A quantum dot of 18 unit cubes in three layers

Layer 1:
· A · ·
B C · ·
D E F ·

Layer 2:
· G · ·
H I · ·
J K L M

Layer 3:
· N · ·
O P · ·
Q R · ·

Layers are stacked along z, with x to the right and y up the page. Bound the lowest eigenvalue λ of the continuum −∇² in the union of A to R, with ψ = 0 on its surface. Which shared faces matter most to the lower bound?

Bounds are rounded outwards (lower ones down, upper ones up). Gaps and losses come from the printed bounds.

Enlarging the dot lowers λ, so the enclosing 4×3×3 box gives λ ≥ π²(1/16 + 1/9 + 1/9) ≥ 2.810. The ball of the same volume 18, with a radius just under 1.6258, lies lower too (Faber–Krahn), so λ ≥ π²/1.6258² ≥ 3.733. Along a wall-to-wall chord of length ℓ, the kinetic energy is at least π²/ℓ² per unit probability. Summed over the axis-parallel chords through a point, 1/ℓ² is 1/16 + 1/9 + 1/9 = 41/144 in K; 1/9 + 1/9 + 1/9 = 1/3 in E; 1/16 + 1/9 + 1/4 = 61/144 in J; 1/9 + 1/9 + 1/4 = 17/36 in C, D, I, P and R; 1/9 + 1/4 + 1/4 = 11/18 in B, H, O and Q; 1/9 + 1/9 + 1 = 11/9 in A, G and N; and no less in F, L and M. So λ ≥ 41π²/144 ≥ 2.810.

A plane section, which costs at least its own lowest level (certified separately), can replace two of the chords. Each cube then pays for its section and for the chord normal to it.

normal | sections and their lower bounds | a cheapest cube | λ ≥
x | ACEGIKNPR 2.19; BDHJOQ 3.56; FL 12.33; M 19.73 | K: 2.19 + π²/16 | 2.80
y | DEFJKLMQR 2.69; BCHIOP 3.56; AGN 10.96 | E: 2.69 + π²/9 | 3.78
z | GHIJKLM, ABCDEF 4.47; NOPQR 4.69 | A: 4.47 + π²/9 | 5.56

The inscribed 2×2×3 box BCDEHIJKOPQR gives λ ≤ 11π²/18 ≤ 6.032. A better trial state mixes the normalized ground states of three boxes, each extended by zero: u₁ on BCDEHIJKOPQR (2×2×3, level 6.032), u₂ on ACEGIKNPR (1×3×3, level 12.07) and u₃ on DEFJKL (3×1×2, level 13.44). Where they overlap, (∫uᵢuⱼ, ∫∇uᵢ·∇uⱼ) is (0.486, 2.27) for u₁u₂; (0.394, 1.84) for u₁u₃; (0.207, 0.684) for u₂u₃. These are rounded to the safe side, and ψ = 20u₁ + 2u₂ + u₃ has ∫ψ² ≥ 460.468 and ∫|∇ψ|² ≤ 2732.456, so λ ≤ 5.935.

Hersch's method gives each shared face its own number p, and adds p∫ψ² over that face to the energy on one side and −p∫ψ² on the other, which changes nothing in total. Each cube then separates into intervals with these Robin coefficients at their ends (∞ at walls), and λ is at least the lowest cube's level. The table gives each interval's two coefficients and its ground state, with rounded constants and coordinates measured within the cube, and adds up the exact levels, each rounded down.

cube | x ends: ground state | y | z | level ≥
A | (∞, ∞): sin(πx) | (−2.4, ∞): sinh(2.36(1−y)) | (∞, −0.6): sin(1.05z) | 9.86 − 5.56 + 1.10 = 5.40
B | (∞, −0.5): sin(1.17x) | (0.2, ∞): sin(1.69(1−y)) | (∞, −0.5): sin(1.17z) | 1.35 + 2.85 + 1.35 = 5.55
C | (0.5, ∞): sin(1.84(1−x)) | (−0.2, 2.4): sin(0.982(1−y) + 0.39) | (∞, −0.6): sin(1.05z) | 3.37 + 0.96 + 1.10 = 5.43
D | (∞, −0.1): sin(1.50x) | (∞, −0.2): sin(1.43y) | (∞, −0.6): sin(1.05z) | 2.26 + 2.05 + 1.10 = 5.41
E | (0.1, 2.3): sin(1.18(1−x) + 0.47) | (∞, 0.2): sin(1.69y) | (∞, −0.5): sin(1.17z) | 1.39 + 2.85 + 1.35 = 5.59
F | (−2.3, ∞): sinh(2.25(1−x)) | (∞, ∞): sin(πy) | (∞, −0.7): sin(0.921z) | −5.06 + 9.86 + 0.84 = 5.64
G | (∞, ∞): sin(πx) | (−2.4, ∞): sinh(2.36(1−y)) | (0.6, 0.6): cos(1.04z − 0.52) | 9.86 − 5.56 + 1.08 = 5.38
H | (∞, −0.4): sin(1.26x) | (0.2, ∞): sin(1.69(1−y)) | (0.5, 0.6): cos(1.00z − 0.46) | 1.59 + 2.85 + 1.00 = 5.44
I | (0.4, ∞): sin(1.79(1−x)) | (−0.1, 2.4): sin(1.06(1−y) + 0.42) | (0.6, 0.6): cos(1.04z − 0.52) | 3.20 + 1.12 + 1.08 = 5.40
J | (∞, −0.1): sin(1.50x) | (∞, −0.2): sin(1.43y) | (0.6, 0.6): cos(1.04z − 0.52) | 2.26 + 2.05 + 1.08 = 5.39
K | (0.1, 2.8): sin(1.24(1−x) + 0.42) | (∞, 0.1): sin(1.63y) | (0.5, 0.9): cos(1.11z − 0.42) | 1.52 + 2.66 + 1.22 = 5.40
L | (−2.8, 3.7): sinh(2.80(1−x) + 0.99) | (∞, ∞): sin(πy) | (0.7, ∞): sin(1.92(1−z)) | −7.83 + 9.86 + 3.68 = 5.71
M | (−3.7, ∞): sinh(3.70(1−x)) | (∞, ∞): sin(πy) | (∞, ∞): sin(πz) | −13.66 + 9.86 + 9.86 = 6.06
N | (∞, ∞): sin(πx) | (−2.4, ∞): sinh(2.36(1−y)) | (−0.6, ∞): sin(1.05(1−z)) | 9.86 − 5.56 + 1.10 = 5.40
O | (∞, −0.4): sin(1.26x) | (0.2, ∞): sin(1.69(1−y)) | (−0.6, ∞): sin(1.05(1−z)) | 1.59 + 2.85 + 1.10 = 5.54
P | (0.4, ∞): sin(1.79(1−x)) | (0, 2.4): cos(1.13y) | (−0.6, ∞): sin(1.05(1−z)) | 3.20 + 1.27 + 1.10 = 5.57
Q | (∞, −0.1): sin(1.50x) | (∞, −0.2): sin(1.43y) | (−0.6, ∞): sin(1.05(1−z)) | 2.26 + 2.05 + 1.10 = 5.41
R | (0.1, ∞): sin(1.63(1−x)) | (∞, 0): sin(πy/2) | (−0.9, ∞): sin(0.542(1−z)) | 2.66 + 2.46 + 0.29 = 5.41

Hence λ ≥ 5.38, set by G, which falls short of the planes' 5.56. Subdividing tightens this. Each row below uses the optimal p on its grid for the lower bound, and Rayleigh–Ritz with piecewise triquadratic functions for the upper one. Graded parts grow as 1:3:5 from both ends.

parts per side | numbers p | functions | lower | upper | gap/upper | time
1 | 29 | 63 | 5.46 | 5.75 | 5.0% | 20 ms
2 equal | 332 | 791 | 5.53 | 5.68 | 2.6% | 80 ms
4 equal | 3056 | 7695 | 5.593 | 5.664 | 1.3% | 1.4 s
4 graded | 3056 | 7695 | 5.612 | 5.660 | 0.85% | 1.4 s
6 graded | 10764 | 27623 | 5.632 | 5.657 | 0.44% | 12 s

The undivided cubes give 5.461 with optimal p. Here one face at a time is held at p = 0, a plain Neumann cut, and the others are re-optimized.

face | size of its best p | λ ≥ | loss
K–L | 2.87 | 5.203 | 0.258
G–I | 2.39 | 5.217 | 0.244
A–C | 2.40 | 5.382 | 0.079
K–R | 0.85 | 5.383 | 0.078
N–P | 2.39 | 5.383 | 0.078
E–F | 2.30 | 5.385 | 0.076
I–P | 0.67 | 5.393 | 0.068
H–I | 0.43 | 5.395 | 0.066
C–I | 0.57 | 5.407 | 0.054
E–K | 0.56 | 5.416 | 0.045
H–O | 0.63 | 5.422 | 0.039
B–H | 0.58 | 5.426 | 0.035
J–Q | 0.61 | 5.429 | 0.032
D–J | 0.58 | 5.431 | 0.030

No other face costs more than the last row. The largest p, 3.78 at L–M, isn't the most needed: its two cubes hold 0.3% of the best trial state, and those of K–L hold 16%.